Certifying the spin gap of a ring of 10 sites in the attractive Hubbard model

The 10 sites have one orbital each, and the 10 bonds are 1–2–…–10 and 1–10. The Hamiltonian is H = −t Σ hᵢⱼ + U Σ nᵢ↑nᵢ↓, where hᵢⱼ = Σσ (c†ᵢσ cⱼσ + h.c.) hops along a bond. Here t = 1 and U = −2, so energies are in units of t.

For eight electrons in this finite lattice model, E(S) is the lowest energy with total spin S. Which spin lies lowest, and by how much?

Bounds are rounded outwards (lower ones down, upper ones up). Gaps and percentages come from the rounded numbers.

The one-electron levels are ±2, ±1.618 (twice) and ±0.618 (twice), so eight free electrons leave an open shell, with two in the two orbitals at −0.618. Lieb's theorem for attraction gives a singlet ground state, but not the size of the gap. The table has the first four of the five possible spins.

S | multiplets | free electrons | E(S) ≤ (Lanczos vector)
0 | 13,860 | −11.71 | −15.869
1 | 20,790 | −11.71 | −15.224
2 | 8,250 | −9.47 | −12.260
3 | 1,155 | −7.24 | −8.810

The trial states suggest Δ = E(1) − E(0) ≈ 0.645, but a positive lower bound on Δ needs a lower bound on E(1) above −15.869. We minimize ⟨H⟩ over moments for which ⟨A†B⟩ is a positive semidefinite matrix, and verify the dual solution in interval arithmetic. The sector enters as ⟨A†Z⟩ = 0 for Z = Σnᵢ − 8 and the total Sᶻ − S and S⁺, which annihilate a multiplet's top state. Moments are averaged over the 20 permutations of the sites that preserve H. Rung 0 draws A and B from 1, cᵢσ, nᵢ, nᵢ↑nᵢ↓, cᵢ↑cᵢ↓ and the spins Sᵢ, and each later rung adds a family, all together with adjoints, spin-rotated images and i ↔ j.

rung | added | moments | seconds | E(0) ≥ | E(1) ≥ | Δ ≥ | Δ ≤
0 | – | 32 and 53 | 0.1 | −19.709 | −17.709 | −1.840 | 4.485
1 | nᵢ↓cᵢ↑ on the 10 sites | 42 and 73 | 0.1 | −16.487 | −15.656 | 0.213 | 1.263
2 | c†ⱼ↓cᵢ↑cᵢ↓ on the 10 bonds | 72 and 132 | 0.3 | −16.456 | −15.560 | 0.309 | 1.232
3 | nᵢcⱼ↑ on the 10 bonds | 116 and 219 | 0.4 | −16.137 | −15.390 | 0.479 | 0.913
4 | c†c and cc on all 45 pairs (the D, Q and G conditions) | 269 and 610 | 5.2 | −15.997 | −15.298 | 0.571 | 0.773
5 | c†ₖ↓cᵢ↑cᵢ↓ on the 10 pairs i, k two bonds apart | 316 and 704 | 5.2 | −15.978 | −15.290 | 0.579 | 0.754
6 | nᵢcₖ↑ on the 10 pairs i, k two bonds apart | 376 and 823 | 6.9 | −15.971 | −15.287 | 0.582 | 0.747
7 | Sᶻᵢcⱼ↑ + S⁻ᵢcⱼ↓ on the 10 bonds | 452 and 977 | 8.3 | −15.947 | −15.270 | 0.599 | 0.723
8 | the spin-½ parts of c†cc, one factor per site, on the 10 connected triples | 737 and 1566 | 22 | −15.924 | −15.254 | 0.615 | 0.700

Rung 1 is the first to prove Δ > 0, and the last bracket is 13% as wide as the expected gap. For the other spins, rung 0 without the condition on S⁺ gives E(S) ≥ −13.473 for all S ≥ 2. So the ground state is a singlet, and these bounds put every other spin at least 0.615 higher. The differences of each rung's two lower bounds, 0.831, 0.896, 0.747, 0.699, 0.688, 0.684, 0.677 and 0.670 from rung 1 on, are only estimates. At rung 8, a rotation-invariant mixture with only ⟨S²⟩ ≥ 2 has 737 moments and gives E(1) ≥ −15.478, a loss of 0.224. Keeping Sᶻ = 1 but dropping the condition on S⁺ gives −15.254, with no loss at these digits.

Some uncertified moments at rung 8, beside the symmetry-averaged trial states', are:

moment | S = 0, optimum | S = 0, trial | S = 1, optimum | S = 1, trial
⟨Sᶻ₁⟩ | 0.000 | 0.000 | 0.100 | 0.100
⟨h₁₂⟩ | 1.093 | 1.096 | 1.118 | 1.121
electrons per orbital at −2.000 | 1.925 | 1.928 | 1.949 | 1.949
electrons per orbital at −1.618 | 1.899 | 1.903 | 1.937 | 1.944
electrons per orbital at −0.618 | 1.002 | 1.001 | 0.995 | 0.996
electrons per orbital at 0.618 | 0.074 | 0.073 | 0.047 | 0.041

For other values of U the first rungs give these lower bounds on Δ.

U | E(0) ≤ | E(1) ≤ | difference | rung 1 | rung 2 | rung 3 | rung 4 | rung 5 | rung 6 | rung 7 | rung 8
−8 | −35.115 | −30.076 | 5.039 | 3.274 | 3.765 | 4.390 | 4.498 | 4.565 | 4.619 | 4.731 | 4.797
1 | −10.267 | −10.339 | −0.072 | −0.206 | −0.186 | −0.134 | −0.089 | −0.088 | −0.088 | −0.083 | −0.078
2 | −9.123 | −9.224 | −0.101 | −0.533 | −0.488 | −0.323 | −0.175 | −0.173 | −0.171 | −0.148 | −0.127
4 | −7.538 | −7.647 | −0.109 | −1.165 | −1.092 | −0.659 | −0.408 | −0.381 | −0.368 | −0.266 | −0.205
8 | −5.967 | −6.076 | −0.109 | −1.874 | −1.812 | −0.860 | −0.650 | −0.589 | −0.553 | −0.397 | −0.301
16 | −4.909 | −5.006 | −0.097 | −2.319 | −2.301 | −0.722 | −0.599 | −0.554 | −0.512 | −0.401 | −0.330